Stability against breakup of charges (+3, −1, −1, −2) of masses (3, 1.5, 1.5, 1)

Four point charges move in continuous three-dimensional space, with H = Σ pᵢ²/2mᵢ + Σᵢ<ⱼ qᵢqⱼ/rᵢⱼ and ħ = 1. Particles 1 to 4 have charges +3, −1, −1, −2 and masses 3, 1.5, 1.5, 1. E is the bottom of the spectrum, at zero total momentum, with identical particles symmetric in space. Labels such as 12 name groups of particles. Is there a bound state, and by how much?

All bounds are rounded outwards (lower ones down, upper ones up), with T and the required −V rounded up. Percentages come from the printed numbers and, except the first trial function's, are rounded down.

By the HVZ theorem the continuum starts at the lowest breakup into two fragments. A trial energy proves binding only against lower bounds on those. A fragment with no attraction counts as 0, and a pair with attraction −g/r and ν = 1/mᵢ + 1/mⱼ has −g²/(2ν). Triples are bounded below by a verified local energy (Barta) or by their pairs. Upper bounds come from Gaussians or from their own breakups. Rounded outwards:
12, 13: g = 3, ν = 1, energy −4.5
14: g = 6, ν = 4/3, energy −13.5
123: [−7.3369, −7.3255], at least 62% below its pair 12
124, 134: [−14.3416, −14.3108], at least 6.0% below its pair 14

The breakups, up to symmetry, are:
fragments | their charges | energy
124 + 3 | 0, −1 | [−14.3416, −14.3108]
14 + 23 | +1, −2 | −13.5
123 + 4 | +1, −2 | [−7.3369, −7.3255]
12 + 34 | +2, −3 | −4.5
234 + 1 | −4, +3 | 0
The lowest is 124 + 3.

A first trial function is exp(−Σ aᵢⱼrᵢⱼ²), with a₁₂ = a₁₃ = 0.15, a₁₄ = 5.7 and the rest zero. Its kinetic energy is (3/2)Σaν ≈ (3/2)(2 × 0.15 × 1 + 5.7 × 4/3) ≈ 11.85. Each ⟨1/r⟩ is √(8/(πΩ)), where Ω is the pair's resistance in a network of conductances aᵢⱼ: Ω₁₂ = Ω₁₃ = 6.667, Ω₁₄ = 0.1754, Ω₂₃ = 13.33, Ω₂₄ = Ω₃₄ = 6.842. The potential energy is −6 × 0.6180 − 6 × 3.810 + 0.4371 + 4 × 0.6101 ≈ −23.69. The total, about −11.84, is 17% short of −14.3416.

Sums of such Gaussians, symmetrized and with every aᵢⱼ locally optimized as a random search adds terms, under a growing cap on their widths, give in ball arithmetic the upper bounds U. Margins are relative, and rounded down.
Gaussians | U | margin below −14.3416 | below −14.3108 (no proof) | seconds
1 | −11.97 | −16.6% | −16.4% | 0.04
3 | −13.94 | −2.81% | −2.60% | 0.1
8 | −14.26 | −0.569% | −0.355% | 0.3
20 | −14.3355 | −0.0426% | 0.172% | 1.1
60 | −14.3562 | 0.101% | 0.317% | 2.6
200 | −14.3582 | 0.115% | 0.331% | 14

U first passes −14.3416 with 60 Gaussians. The system is bound, by at least 0.0166. A separate splitting of H into triples gives E ≥ −14.587, so the binding energy is at most 0.277.

In the last trial state (⟨1/r⟩ is rounded so as to raise the energy, and ⟨r⟩ is uncertified):
pairs | qᵢqⱼ | ⟨1/r⟩ | ⟨r⟩ | ⟨r⟩ of the pair alone
12, 13 | −3 | 1.1603 | 1.79 | 0.500
14 | −6 | 4.3702 | 0.347 | 0.333
23 | +1 | 0.51142 | 2.83 | –
24, 34 | +2 | 0.98889 | 1.84 | –
Its potential energy is thus V ≤ −28.716, and its kinetic energy is found to be T ≤ 10.993/m₁ + 0.82016/m₂ + 0.82016/m₃ + 9.6004/m₄. For other masses the same state, best dilated, gives E ≤ −V²/(4T). That proves binding if it's below each breakup whose fragments don't have opposite charges, since a 1/r tail binds any that do. For a fragment of three or more, lighter particles keep the lower bound, and ones f times as heavy at worst multiply it by f. For example:
change | T | E ≤ | those breakups ≥ | verdict
m₁ × 0.995 | 14.377 | −14.339 | −14.342 (124 + 3) | undecided
m₁ × 1.005 | 14.341 | −14.375 | −14.414 (124 + 3) | undecided
m₂ × 0.995 | 14.362 | −14.354 | −14.342 (124 + 3) | bound
m₂ × 1.005 | 14.356 | −14.360 | −14.414 (124 + 3) | undecided
m₄ × 0.995 | 14.407 | −14.309 | −14.342 (124 + 3) | undecided
m₄ × 1.005 | 14.311 | −14.405 | −14.414 (124 + 3) | undecided
m₂ and m₃ × 0.995 | 14.364 | −14.352 | −14.342 (124 + 3) | bound
m₂ and m₃ × 1.005 | 14.353 | −14.363 | −14.414 (124 + 3) | undecided
At the original masses it's enough that −V ≥ 28.701 > √(4 × 14.359 × 14.3416). The repulsions add up to at most 4.467 and can only raise thresholds, so they could all be 0.33% stronger.

Suppose that only one level of the trial state's symmetry lay below ρ = −14.3416, which isn't proved. With the state's variance of 4.65 and ρ − U ≥ 0.0166, Temple's inequality would give E ≥ −14.358211 − 4.65/0.0166 ≥ −295, no better than −14.587. A further calculation, which weights the residual by the inverse kinetic energy (Lehmann and Goerisch), would give −14.4302. Without the hypothesis, this shows only that some level lies between that value and ρ.